Handy–Bessis bounds for a superconducting island with Josephson energy −12 cos φ − 5 cos 2φ + 3 sin 3φ

A superconducting island has H = 4n² + V in units of its charging energy e²/2C, with V = −12 cos φ − 5 cos 2φ + 3 sin 3φ. The phase φ has period 2π, and n = −i d/dφ counts Cooper pairs, with no cut-off. V has a local minimum of −18.1 at φ ≈ −0.225; a local minimum of 4.76 at φ ≈ −2.71; a local maximum of 9.56 at φ ≈ −1.84; a local maximum of 11.0 at φ ≈ 2.52. Bound the lowest level, E₀.

Bounds, including derived ones, are rounded outwards (lower ones down, upper ones up). Widths come from the printed numbers.

The lowest state has no node, so cₜ = ∫ψ cos tφ dφ and sₜ = ∫ψ sin tφ dφ are the moments of a positive measure. For a test function h, (H − E)h = R with
  R = −4h″ + (−12 cos φ − 5 cos 2φ + 3 sin 3φ − E)h.
At E = E₀, ∫Rψ dφ = 0. Taking h = cos tφ and sin tφ gives
  −2.5cₜ₊₂ − 6cₜ₊₁ + [4t² − E]cₜ − 6cₜ₋₁ − 2.5cₜ₋₂ + 1.5sₜ₊₃ − 1.5sₜ₋₃ = 0
  −1.5cₜ₊₃ + 1.5cₜ₋₃ − 2.5sₜ₊₂ − 6sₜ₊₁ + [4t² − E]sₜ − 6sₜ₋₁ − 2.5sₜ₋₂ = 0
With c₀ = 1, in terms of E, c₁, s₁, c₂, s₂ and c₃,
  s₃ = (E + 12c₁ + 5c₂)/3
  c₄ = (−5E − 60c₁ + 39s₁ − 6Es₁ − 16c₂ − 36s₂)/9
  s₄ = (12 − 3c₁ + 2Ec₁ + 12c₂ − 3s₂ + 5c₃)/3
  c₅ = (−60 − 12E − 120c₁ − 10Ec₁ − 36s₁ − 120c₂ + 111s₂ − 6Es₂ − 25c₃)/9
  s₅ = (45 − 25E − 192c₁ + 168s₁ − 30Es₁ − 368c₂ + 18Ec₂ − 180s₂ + 108c₃)/27

Their Toeplitz matrix must be positive. Where that fails, some h has R > 0, which the integral above forbids at E₀. At E = −12,
  h = 63 + 30 cos φ − 20 sin φ + 30 cos 2φ + cos 3φ − 10 sin 3φ
  h″ = −30 cos φ + 20 sin φ − 120 cos 2φ − 9 cos 3φ + 90 sin 3φ
  R = 486 − 533.5 cos φ − 300 sin φ + 309 cos 2φ + 225 sin 2φ − 207 cos 3φ − 241 sin 3φ − 51 cos 4φ + 105 sin 4φ − 2.5 cos 5φ + 70 sin 5φ + 15 cos 6φ + 1.5 sin 6φ
R is positive, with minimum 4.6 at φ ≈ −0.102. As h > 0 too, the local energy E + R/h exceeds E, and E₀ > −12 (Barta).
At E = −7.5,
  h = −2.6 − 10 cos φ − 3 cos 2φ − cos 3φ + sin 3φ
  h″ = 10 cos φ + 12 cos 2φ + 9 cos 3φ − 9 sin 3φ
  R = 49.5 − 38.3 cos φ − 7 sin φ + 8.5 cos 2φ − 21 sin 2φ − 0.5 cos 3φ + 35.7 sin 3φ + 13.5 cos 4φ − 21 sin 4φ + 2.5 cos 5φ − 7 sin 5φ − 1.5 cos 6φ − 1.5 sin 6φ
R is positive, with minimum 1.5 at φ ≈ −0.813. Here h changes sign at φ ≈ −1.41 and 1.66. Kept only where h < 0, so that hR < 0, the test function is a trial state of energy below E, so E₀ < −7.5.
The table has the best bounds found as more moments are used, each with an exactly checked h. Diagonalization guides the search for E. The interval's width is relative to the first excitation energy, E₁ − E₀ ≈ 12.7.

moments up to | matrix size | E₀ | width | seconds
harmonic 4 | 5 | [−16.3, 4.8] | 1.7 | 0.03
harmonic 6 | 7 | [−11.3, −8.2] | 0.24 | 0.04
harmonic 8 | 9 | [−10.07, −9.81] | 0.020 | 0.06
harmonic 10 | 11 | [−9.952, −9.937] | 0.0012 | 0.08
harmonic 12 | 13 | [−9.94443, −9.94389] | 4.3×10⁻⁵ | 0.1
harmonic 14 | 15 | [−9.944166, −9.944151] | 1.2×10⁻⁶ | 0.2
harmonic 16 | 17 | [−9.9441585, −9.9441581] | 3.1×10⁻⁸ | 0.2

Perturbation theory about the free island multiplies its lowest state by 1 + h₁ + h₂ + …, with
  h₁ = (144 cos φ + 15 cos 2φ − 4 sin 3φ)/48
  h₂ = (216000 cos φ − 15600 sin φ + 103680 cos 2φ − 28800 sin 2φ + 24000 cos 3φ + 1125 cos 4φ − 7200 sin 4φ − 624 sin 5φ − 80 cos 6φ)/92160
Its partial sums, of the terms as rounded, compare with the best bounds on E₀ as follows.

order | energy term | sum | (sum − nearer bound)/(E₁ − E₀)
0 and 1 | 0 | 0 | 0.78
2 | −605/32 ≈ −18.91 | −18.91 | −0.71
3 | −135/8 ≈ −16.88 | −35.79 | −2.0
4 | ≈ 62.69 | 26.90 | 2.9
5 | ≈ 188.36 | 215.26 | 18

Let E* be the lowest level for V = −12 cos φ − 2.5 cos 2φ + 3 sin 3φ. With test functions h,
  R = −4h″ + (−12 cos φ − 2.5 cos 2φ + 3 sin 3φ − E)h
  −1.25cₜ₊₂ − 6cₜ₊₁ + [4t² − E]cₜ − 6cₜ₋₁ − 1.25cₜ₋₂ + 1.5sₜ₊₃ − 1.5sₜ₋₃ = 0
  −1.5cₜ₊₃ + 1.5cₜ₋₃ − 1.25sₜ₊₂ − 6sₜ₊₁ + [4t² − E]sₜ − 6sₜ₋₁ − 1.25sₜ₋₂ = 0
  s₃ = (2E + 24c₁ + 5c₂)/6
  c₄ = (−10E − 120c₁ + 126s₁ − 24Es₁ + 11c₂ − 144s₂)/36
  s₄ = (24 − 11c₁ + 4Ec₁ + 24c₂ − 6s₂ + 5c₃)/6
At E = −10,
  h = 70 + 35 cos φ − 20 sin φ + 30 cos 2φ + cos 3φ − 10 sin 3φ
  h″ = −35 cos φ + 20 sin φ − 120 cos 2φ − 9 cos 3φ + 90 sin 3φ
  R = 437.5 − 575 cos φ − 247.5 sin φ + 359 cos 2φ + 232.5 sin 2φ − 177.75 cos 3φ − 225 sin 3φ − 13.5 cos 4φ + 112.5 sin 4φ − 1.25 cos 5φ + 57.5 sin 5φ + 15 cos 6φ + 1.5 sin 6φ
R is positive, with minimum 6.8 at φ ≈ 0.980. Also h > 0, so E* > −10.
At E = −6.5,
  h = −6.8 − 20 cos φ − 7 cos 2φ − cos 3φ + 2 sin 3φ
  h″ = 20 cos φ + 28 cos 2φ + 9 cos 3φ − 18 sin 3φ
  R = 87.55 − 60.15 cos φ − 13 sin φ − 14.5 cos 2φ − 42 sin 2φ + 24.5 cos 3φ + 64.6 sin 3φ + 14.75 cos 4φ − 42 sin 4φ + 1.25 cos 5φ − 13 sin 5φ − 3 cos 6φ − 1.5 sin 6φ
R is positive, with minimum 1.0 at φ ≈ 0.473. Here h changes sign at φ ≈ −1.46 and 1.68, so E* < −6.5.
Moments up to harmonic 16 put E* in [−8.6610814, −8.6610810], and E* − E₀ in [1.2830767, 1.2830775].